Choosing moments to bound the energy of an acyclic C₁₃H₁₅ cation in the extended Hubbard model

The neutral parent is C₁₃H₁₅, with the SMILES [CH2]C(=C)C(=C)C(=C)C(C=C)=CC=C. Its 13 carbons, numbered in that order, have one π orbital each, and the 12 bonds are 1–2–3, 4–5, 6–7, 8–9–10, 11–12–13, 2–4, 4–6, 6–8 and 8–11. The Hamiltonian is H = −t Σ hᵢⱼ + U Σ nᵢ↑nᵢ↓ + V Σ (nᵢ − 1)(nⱼ − 1), where hᵢⱼ = Σσ (c†ᵢσ cⱼσ + h.c.) hops along a bond. Here t = 1, U = 6 and V = 1.5 on the bonds, so energies are in units of t.

E₀ is the lowest energy of this finite lattice model with 12 π electrons. Which of 10 families of constraints raise a lower bound on it most?

Bounds are rounded outwards (lower ones down, upper ones up), and in the table of candidates, shares between 1.5% and 2% are rounded down. Unless stated otherwise, gaps and percentages come from the printed numbers.

The Hückel levels are ±2.257, ±1.825, ±1.335, ±1.122, ±0.635, ±0.361 and 0, so 12 free electrons close a shell below a gap of 0.361, at a total of −15.07. With the interaction, the best determinant found, with Sᶻ = 1, gives E₀ ≤ −6.057, and a matrix-product state of bond dimension 200 gives E₀ ≤ −7.553. Their difference, 1.496, serves as the correlation energy.

A ground state makes the matrix ⟨A†B⟩ positive semidefinite for A, B in any list of operators, and has ⟨A†(Σnᵢ − 12)⟩ = 0, so the least ⟨H⟩ under these conditions is a lower bound. The first list has 1, cᵢσ, nᵢ, nᵢ↑nᵢ↓, cᵢ↑cᵢ↓, the spins Sᵢ and their adjoints. Averaging over spin rotations and the symmetry (1↔3) leaves 492 unknown moments, and the bound is −15.996. No state has the optimal moments found. They make atom 10 empty, single and double with probabilities p₀ = 0.023, p₁ = 0.977 and p₂ = 0.000, for which Cauchy–Schwarz limits |⟨h₉,₁₀⟩| to √(8p₁)(√p₀ + √p₂) = 0.42, yet they have 1.72.

At atom 2 the equations of motion are
  [c₂↑, H] = −c₁↑ − c₃↑ − c₄↑ + 6n₂↓c₂↑ + φc₂↑,
  [n₂↓c₂↑, H] = 6n₂↓c₂↑ + φn₂↓c₂↑ − (n₂↓c₁↑ − S⁻₂c₁↓ + c†₁↓c₂↑c₂↓) − (n₂↓c₃↑ − S⁻₂c₃↓ + c†₃↓c₂↑c₂↓) − (n₂↓c₄↑ − S⁻₂c₄↓ + c†₄↓c₂↑c₂↓),
where φ = 1.5(n₁ − 1) + 1.5(n₃ − 1) + 1.5(n₄ − 1) is the potential of the other atoms.
They suggest some of these 10 candidates, each taken together with adjoints, spin-rotated images and i ↔ j:
- Hubbard operators: nᵢ↓cᵢ↑ on the 13 atoms
- bond hops: c†ᵢσ cⱼσ′ on the 12 bonds
- spin-dressed electrons: Sᶻᵢcⱼ↑ + S⁻ᵢcⱼ↓ on the 12 bonds
- pair-dressed holes: c†ⱼ↓cᵢ↑cᵢ↓ on the 12 bonds
- spin twists: Sᵢ×Sⱼ on the 12 bonds
- assisted hops: Σσ (nᵢ,−σ − ½)c†ᵢσ cⱼσ on the 12 bonds
- distant charge dressings: nᵢcₖ↑ on the 15 pairs i, k two bonds apart
- distant hops: c†ᵢσ cₖσ′ on the 15 pairs i, k two bonds apart
- two-site density matrices: ρ ⪰ 0 on the 12 bonds
- three-site density matrices: ρ ⪰ 0 on the 15 connected triples

Each round tries every candidate left. The table gives the share of the remaining gap that it closes, and the best is kept. A row ends when its family is kept, and too large means over 3500 moments. Nothing tried in round 5 reaches 2%, so we stop there. Figures for sets whose bounds aren't printed use unrounded values.

candidate | round 1 | round 2 | round 3 | round 4 | round 5
Hubbard operators | 53% | 8% | 10% | 9% | too large
bond hops | 77%
spin-dressed electrons | 0% | 12% | 32%
pair-dressed holes | 36% | 0.2% | 0% | 7% | too large
spin twists | 0% | 1.8% | 16% | 0.1% | 0.5%
assisted hops | 39% | 22% | 26% | 24%
distant charge dressings | 4% | 0% | 0% | 2% | too large
distant hops | 1% | 14% | 11% | 5% | too large
two-site density matrices | 41% | 8% | 0% | 0% | 0%
three-site density matrices | 74% | 38%

round | added | moments | largest block | seconds for the kept set | E₀ ≥ | gap/correlation energy
1 | bond hops | 1057 | 46 | 1.4 | −9.496 | 130%
2 | three-site density matrices | 1912 | 46 | 4.7 | −8.762 | 81%
3 | spin-dressed electrons | 2248 | 46 | 6.5 | −8.381 | 55%
4 | assisted hops | 3256 | 90 | 17 | −8.180 | 42%

The distant hops work together with the bond hops: they raise the bound by 0.085 in round 1, but by 0.275 in round 2. Once the bond hops are in, the gain from three-site density matrices falls from 6.247 to 0.734. Leaving one family out of the final set multiplies its gap by 1.43 (bond hops), 1.98 (three-site density matrices), 1.44 (spin-dressed electrons) and 1.32 (assisted hops).

Here are some uncertified moments of the optima found, beside the symmetry-averaged trial state's. Some spin correlations are left out.

moment | round 1 | round 2 | round 4 | trial state
⟨n₁⟩ | 0.928 | 0.935 | 0.924 | 0.990
⟨n₂⟩ | 0.923 | 0.943 | 0.941 | 0.990
⟨n₄⟩ | 0.919 | 0.902 | 0.908 | 0.953
⟨n₅⟩ | 0.922 | 0.917 | 0.919 | 0.946
⟨n₆⟩ | 0.922 | 0.912 | 0.910 | 0.872
⟨n₇⟩ | 0.920 | 0.912 | 0.904 | 0.887
⟨n₈⟩ | 0.917 | 0.899 | 0.887 | 0.808
⟨n₁↑n₁↓⟩ | 0.025 | 0.034 | 0.034 | 0.043
⟨n₂↑n₂↓⟩ | 0.066 | 0.107 | 0.109 | 0.103
⟨n₄↑n₄↓⟩ | 0.063 | 0.093 | 0.101 | 0.099
⟨n₅↑n₅↓⟩ | 0.031 | 0.036 | 0.039 | 0.047
⟨n₆↑n₆↓⟩ | 0.066 | 0.099 | 0.103 | 0.094
⟨n₇↑n₇↓⟩ | 0.030 | 0.035 | 0.034 | 0.028
⟨n₈↑n₈↓⟩ | 0.060 | 0.089 | 0.099 | 0.083
⟨h₁₂⟩ | 1.009 | 0.977 | 0.963 | 0.930
⟨h₂₄⟩ | 0.781 | 0.896 | 0.814 | 0.571
⟨h₄₅⟩ | 1.112 | 1.106 | 1.104 | 1.167
⟨h₄₆⟩ | 0.818 | 0.888 | 0.825 | 0.685
⟨h₆₇⟩ | 1.097 | 1.097 | 1.077 | 1.034
⟨h₆₈⟩ | 0.835 | 0.913 | 0.865 | 0.864
⟨h₈₉⟩ | 0.861 | 0.886 | 0.830 | 0.746
⟨S₁·S₂⟩ | – | −0.344 | −0.306 | −0.366
⟨S₂·S₄⟩ | – | −0.222 | −0.149 | −0.115
⟨S₄·S₅⟩ | – | −0.389 | −0.373 | −0.469
⟨S₄·S₆⟩ | – | −0.213 | −0.148 | −0.111
⟨S₆·S₇⟩ | – | −0.383 | −0.352 | −0.322
⟨S₆·S₈⟩ | – | −0.224 | −0.162 | −0.129

With the multipliers checked in interval arithmetic, the families kept give −8.180 ≤ E₀ ≤ −7.553. For other values of V, here is the bracket with the first list and Hubbard operators, and the share of it that one more family closes.

V | 0 | 0.75 | 3 | 6
E₀ ≤ | −6.422 | −6.913 | −9.834 | −32.188
E₀ ≥ | −8.141 | −9.623 | −17.875 | −41.544
bond hops | 6% | 38% | 71% | 35%
spin-dressed electrons | 48% | 28% | 7% | 2%
pair-dressed holes | 5% | 3% | 2% | 2%
spin twists | 0% | 0% | 0% | 0%
assisted hops | 10% | 22% | 10% | 5%
distant charge dressings | 7% | 29% | 58% | 33%
distant hops | 0% | 0.1% | 2% | 2%
two-site density matrices | 17% | 38% | 25% | 15%
three-site density matrices | 50% | 62% | 63% | 35%